The 0–0 Franck–Condon factor for ¹¹B³⁵Cl → ¹¹B³⁵Cl⁺

In the photoionization of ¹¹B³⁵Cl, each electronic state has a vibrational Hamiltonian H = −B d²/dρ² + V on ρ = r/rₑ > 0, where r is the bond length and z = 1 − 1/ρ. In cm⁻¹, for the reduced mass 8.3732 u, without rotation or electron spin:

¹¹B³⁵Cl (¹Σ⁺): rₑ = 1.725 Å, B = 0.6766, V = 262700z² − 266000z³ − 73000z⁴ + 31000z⁵ + 2500000z⁶, fitted to CCSD(T)/def2-TZVPP energies from 1.49 to 2.15 Å.
¹¹B³⁵Cl⁺ (²Σ⁺): rₑ = 1.604 Å, B = 0.7825, V = 418700z² − 363000z³ − 740000z⁴ − 1055000z⁵ + 11000000z⁶, fitted to CCSD(T)/def2-TZVPP energies from 1.39 to 1.94 Å.

Outside those ranges each V is only made to keep a single well. These rounded numbers define the problem. Use energy bounds to enclose q, the squared overlap in r of the two exact ground states. All claims are about this model, not about experiment.

Bounds, including any figure marked "at least", are rounded outwards (lower ones down, upper ones up), with Eckart's ε − L and α rounded up, and β − L down. Percentages, ratios and ⟨V⟩ (as ε less the kinetic energy) come from the printed numbers, but ε − L for several functions does not.

If a trial state has energy ε, and L ≤ E₀ and ε < β ≤ E₁, then Eckart's inequality limits its angle α from the ground state: sin²α ≤ (ε − L)/(β − L), in radians. A better L is Temple's, ε − σ²/(β − ε), where σ² is the energy variance. Kratzer's potential D(z − η)² supplies a first L, and β, through its levels D(1 − η)²(1 − g/n²), with g = D/B and n = v + ½ + √(g + ¼).

For ¹¹B³⁵Cl, V ≥ 197580(z − 0.0003)² − 0.08 (g = 292020) gives L = 364.9, and V ≥ 198000(z − 0.0008)² − 1 gives β = 1090.9. The state ρ^622.76 exp(−621ρ) has kinetic energy 0.6766·621²/1244.52 = 209.659 and ⟨V⟩ ≈ 210.744, so ε ≤ 420.403. Then sin²α ≤ 55.6/726.0, and α ≤ 0.281. Its energy variance is 220.2, so Temple's bound is L = 420.074, which gives sin²α ≤ 0.329/670.8 and α ≤ 0.0222. On a grid, uncertified, α = 0.0059.

For ¹¹B³⁵Cl⁺, V ≥ 303900(z − 0.00032)² − 0.2 (g = 388370) gives L = 486.7, and V ≥ 305000(z − 0.0009)² − 1 gives β = 1456. The state ρ^728.66 exp(−727ρ) has kinetic energy 0.7825·727²/1456.32 = 283.986 and ⟨V⟩ ≈ 286.353, so ε ≤ 570.339. Then sin²α ≤ 83.7/969.3, and α ≤ 0.299. Its energy variance is 264.8, so Temple's bound is L = 570.039, which gives sin²α ≤ 0.300/885.9 and α ≤ 0.0185. On a grid, uncertified, α = 0.0048.

In r the trial states decay as exp(−360.00000r) and exp(−453.24190r), and peak at 1.7299 and 1.6077 Å. With I(n, k) = Γ(n)/kⁿ their overlap is

I(1352.42, 813.2419)/√(I(1246.52, 720)·I(1458.32, 906.4838)) ≈ 0.40470 ≈ cos 1.15415.

Angles between states obey the triangle inequality, so with Temple's bounds the exact states are 1.15415 ± 0.0407 apart, and 0.134 ≤ q ≤ 0.195. The table's later rows mix in neighbouring powers of ρ, equally on both sides, and θ is the angle between the two trial states.

functions | L from | ε − L of ¹¹B³⁵Cl | α of ¹¹B³⁵Cl | ε − L of ¹¹B³⁵Cl⁺ | α of ¹¹B³⁵Cl⁺ | θ | q | width/0.163933 | time
1 | Kratzer | 55.6 | 0.281 | 83.7 | 0.299 | 1.1541 | [0.00, 0.71] | 433% | –
1 | Temple | 0.329 | 0.0222 | 0.300 | 0.0185 | 1.15415 | [0.134, 0.195] | 37% | 7 ms
3 | Temple | 0.328 | 0.0222 | 0.296 | 0.0183 | 1.15442 | [0.134, 0.195] | 37% | 7 ms
5 | Temple | 0.000188 | 0.000530 | 0.000109 | 0.000351 | 1.1539789 | [0.1632, 0.1646] | 0.85% | 20 ms
7 | Temple | 3.20×10⁻⁶ | 6.91×10⁻⁵ | 1.04×10⁻⁵ | 0.000109 | 1.1539598 | [0.16378, 0.16406] | 0.17% | 20 ms
9 | Temple | 8.44×10⁻⁸ | 1.13×10⁻⁵ | 2.00×10⁻⁸ | 4.76×10⁻⁶ | 1.15395793 | [0.163909, 0.163933] | 0.015% | 30 ms

Three functions gain almost nothing over one. From 1 to 9 functions the sum of Temple's two gaps shrinks 6000000-fold, but that of the angles, which go as their square roots, only 2500-fold. In the last row ¹¹B³⁵Cl contributes 70% of the total. Harmonic states exp(−a(r − rₑ)²/2), with a₁ = 209.404 and a₂ = 284.316 Å⁻² and centres 0.121 Å apart, would give q = [2√(a₁a₂)/(a₁ + a₂)]·exp(−0.121²a₁a₂/(a₁ + a₂)) ≈ 0.16911, too high by at least 0.0051. In the Franck–Condon approximation, at least 83.6% of the transitions leave ¹¹B³⁵Cl⁺ vibrationally excited. The nine functions put the zero-point energies in [420.31620, 420.31621] and [570.26076, 570.26077], so it changes by an amount in [149.9445, 149.9446] cm⁻¹.

Gaps and ratios use the printed bounds unless stated. Intermediate decimals and uncertified values are each rounded from full precision.